The equation of state of the spinless t–V model on the chain of corner-sharing tetrahedra

Spinless fermions move on an infinite one-dimensional lattice with sites A, B and C in each cell. Each cell's bonds, with the far end's cell offset in brackets, are of three types:
  α: A–B, A–C, B–A(1), C–A(1)
  β: B–C
  γ: A–A(1)
Coordination numbers are 6 for A, and 3 for B and C.

  H = Σ_bonds [−t T_ij + V n_i n_j],

with T_ij = c†_i c_j + h.c. and n_i = c†_i c_i. Here t = 1 and V = 2. Let e(n) be the ground-state energy per site at n fermions per site. What do bounds on it prove about the chemical potential, the charge gap at n = 1/3 and phase separation?

Bounds are rounded outwards (lower ones down, upper ones up), the lines' intercepts down and trial values Φ up; a tiny safety margin can shift even round values. Percentages come from the printed numbers.

Lower bounds come from Anderson's argument. In a symmetry-averaged state equivalent terms have equal means, so one cell of H − μ Σ n_i has the same mean as any cluster operator h with the same total coefficient for each type of term. That mean is at least the lowest level of h over all particle numbers. The equivalent sites are B ~ C. The coefficients are optimized on the sites A0 B0 C0 A1 B1 C1, and then on A0 B0 C0 A1 B1 C1 A2 B2 C2 A3 B3 C3 A4, there with T_ij and n_i n_j allowed on further pairs, in 3 s a point. Sites are named by position, so B1 is site B of cell 1. Upper bounds are from matrix-product states of bond dimension up to 56. The gap between the two is given relative to the energy that the upper bound gains over uncorrelated sites, filled at random.

At n = 1/3, with sites numbered from 1 as listed, the coefficients on six sites, at μ = 0.42, round to
  h = −0.33(T_12 + T_13)/2 − 2(T_24 + T_34)/2 − 1.67(T_45 + T_46)/2 − 0.92 T_23 − 0.08 T_56 − T_14 + 0.99(n_1 n_2 + n_1 n_3)/2 + 4(n_2 n_4 + n_3 n_4)/2 + 3.01(n_4 n_5 + n_4 n_6)/2 + n_2 n_3 + n_5 n_6 + 2 n_1 n_4 − 0.87 n_1 + 0.45 n_4 − 0.63(n_2 + n_3)/2 − 0.21(n_5 + n_6)/2.
With 0, 1, 2, … fermions the lowest levels are about 0.00, −2.570, −2.606, −2.589, −1.49, 0.72, 10.74. The proved minimum gives e ≥ [−2.6062 + 0.42]/3 ≥ −0.7288.

The table's other lower bounds, including all those on 13 sites, come from separate certificates that are not shown. Unless stated otherwise, what follows uses the better lower bound in each row. Each certificate holds at every density, as a line of slope μ below e(n).
n | lower bound, 6 sites | lower bound, 13 sites | upper bound | uncorrelated sites | gap | the better bound's line
1/9 | −0.4859 | −0.4535 | −0.4423 | 0.0494 | 2.3% | −0.0885 − 3.285n
1/6 | −0.7288 | −0.6008 | −0.5846 | 0.1111 | 2.3% | −0.3023 − 1.791n
1/3 | −0.7288 | −0.6918 | −0.6916 | 0.4444 | 0.018% | −1.1418 + 1.35n
4/9 | −0.3777 | −0.3288 | −0.3263 | 0.7901 | 0.22% | −1.7911 + 3.29n
1/2 | −0.1956 | −0.1454 | −0.1438 | 1.0000 | 0.14% | −1.7994 + 3.308n
2/3 | 0.3830 | 0.4102 | 0.4104 | 1.7778 | 0.015% | −2.4945 + 4.357n
7/9 | 1.2387 | 1.3009 | 1.3096 | 2.4198 | 0.78% | −5.3414 + 8.54n
5/6 | 1.6666 | 1.8228 | 1.8361 | 2.7778 | 1.4% | −6.9722 + 10.554n
8/9 | 2.4444 | 2.4790 | 2.4889 | 3.1605 | 1.5% | −8.9584 + 12.867n
Exactly, e(0) = 0 and e(1) = 4.

Since e is convex, its slopes on either side of n lie between those of any chords to a lower and a higher density. The best chords give:
  n = 1/9: μ ≥ (−0.4535 − 0)/(1/9) ≥ −4.09 and μ ≤ (−0.5846 + 0.4535)/(1/18) ≤ −2.35
  n = 1/6: μ ≥ (−0.6008 + 0.4423)/(1/18) ≥ −2.86 and μ ≤ (−0.6916 + 0.6008)/(1/6) ≤ −0.54
  n = 1/3: μ ≥ (−0.6918 + 0.5846)/(1/6) ≥ −0.65 and μ ≤ (−0.1438 + 0.6918)/(1/6) ≤ 3.29
  n = 4/9: μ ≥ (−0.3288 + 0.6916)/(1/9) ≥ 3.26 and μ ≤ (0.4104 + 0.3288)/(2/9) ≤ 3.33
  n = 1/2: μ ≥ (−0.1454 + 0.6916)/(1/6) ≥ 3.27 and μ ≤ (0.4104 + 0.1454)/(1/6) ≤ 3.34
  n = 2/3: μ ≥ (0.4102 + 0.1438)/(1/6) ≥ 3.32 and μ ≤ (1.3096 − 0.4102)/(1/9) ≤ 8.10
  n = 7/9: μ ≥ (1.3009 − 0.4104)/(1/9) ≥ 8.01 and μ ≤ (1.8361 − 1.3009)/(1/18) ≤ 9.64
  n = 5/6: μ ≥ (1.8228 − 1.3096)/(1/18) ≥ 9.23 and μ ≤ (2.4889 − 1.8228)/(1/18) ≤ 11.99
  n = 8/9: μ ≥ (2.4790 − 1.8361)/(1/18) ≥ 11.57 and μ ≤ (4 − 2.4790)/(1/9) ≤ 13.69
The charge gap at n = 1/3, the jump of the slope, is at most 3.29 + 0.65 = 3.94. Chords cannot show that it is positive.

If two densities coexist, e is linear between them. That rules out these pairs, and any that enclose them:
  0 and 1/6: mixed with weights 1/3 and 2/3, they have energy at least −0.4006, but e(1/9) ≤ −0.4423;
  1/9 and 1/3: mixed with weights 3/4 and 1/4, they have energy at least −0.5131, but e(1/6) ≤ −0.5846;
  1/6 and 4/9: mixed with weights 2/5 and 3/5, they have energy at least −0.4376, but e(1/3) ≤ −0.6916;
  1/3 and 2/3: mixed with weights 1/2 and 1/2, they have energy at least −0.1408, but e(1/2) ≤ −0.1438;
  1/2 and 7/9: mixed with weights 2/5 and 3/5, they have energy at least 0.7223, but e(2/3) ≤ 0.4104;
  2/3 and 5/6: mixed with weights 1/3 and 2/3, they have energy at least 1.3519, but e(7/9) ≤ 1.3096;
  7/9 and 8/9: mixed with weights 1/2 and 1/2, they have energy at least 1.8899, but e(5/6) ≤ 1.8361;
  5/6 and 1: mixed with weights 2/3 and 1/3, they have energy at least 2.5485, but e(8/9) ≤ 2.4889.

At a given μ the density minimizes e − μn. A line a + sn and a trial value Φ of e − μn then require a + (s − μ)n ≤ Φ.
  At μ = 0 the state with n = 1/3 reaches −0.6916, so n ≥ (−0.6916 + 0.3023)/(−1.791) ≥ 0.21 and n ≤ (−0.6916 + 1.1418)/1.35 ≤ 0.34.
  At μ = 3 the state with n = 1/3 reaches −1.6916, so n ≥ (−1.6916 + 1.1418)/(1.35 − 3) ≥ 0.33 and n ≤ (−1.6916 + 1.7911)/(3.29 − 3) ≤ 0.35.
  At μ = 6.5 the state with n = 2/3 reaches −3.9229, so n ≥ (−3.9229 + 2.4945)/(4.357 − 6.5) ≥ 0.66 and n ≤ (−3.9229 + 5.3414)/(8.54 − 6.5) ≤ 0.70.
  At μ = 9.5 the state with n = 5/6 reaches −6.0805, so n ≥ (−6.0805 + 5.3414)/(8.54 − 9.5) ≥ 0.76 and n ≤ (−6.0805 + 6.9722)/(10.554 − 9.5) ≤ 0.85.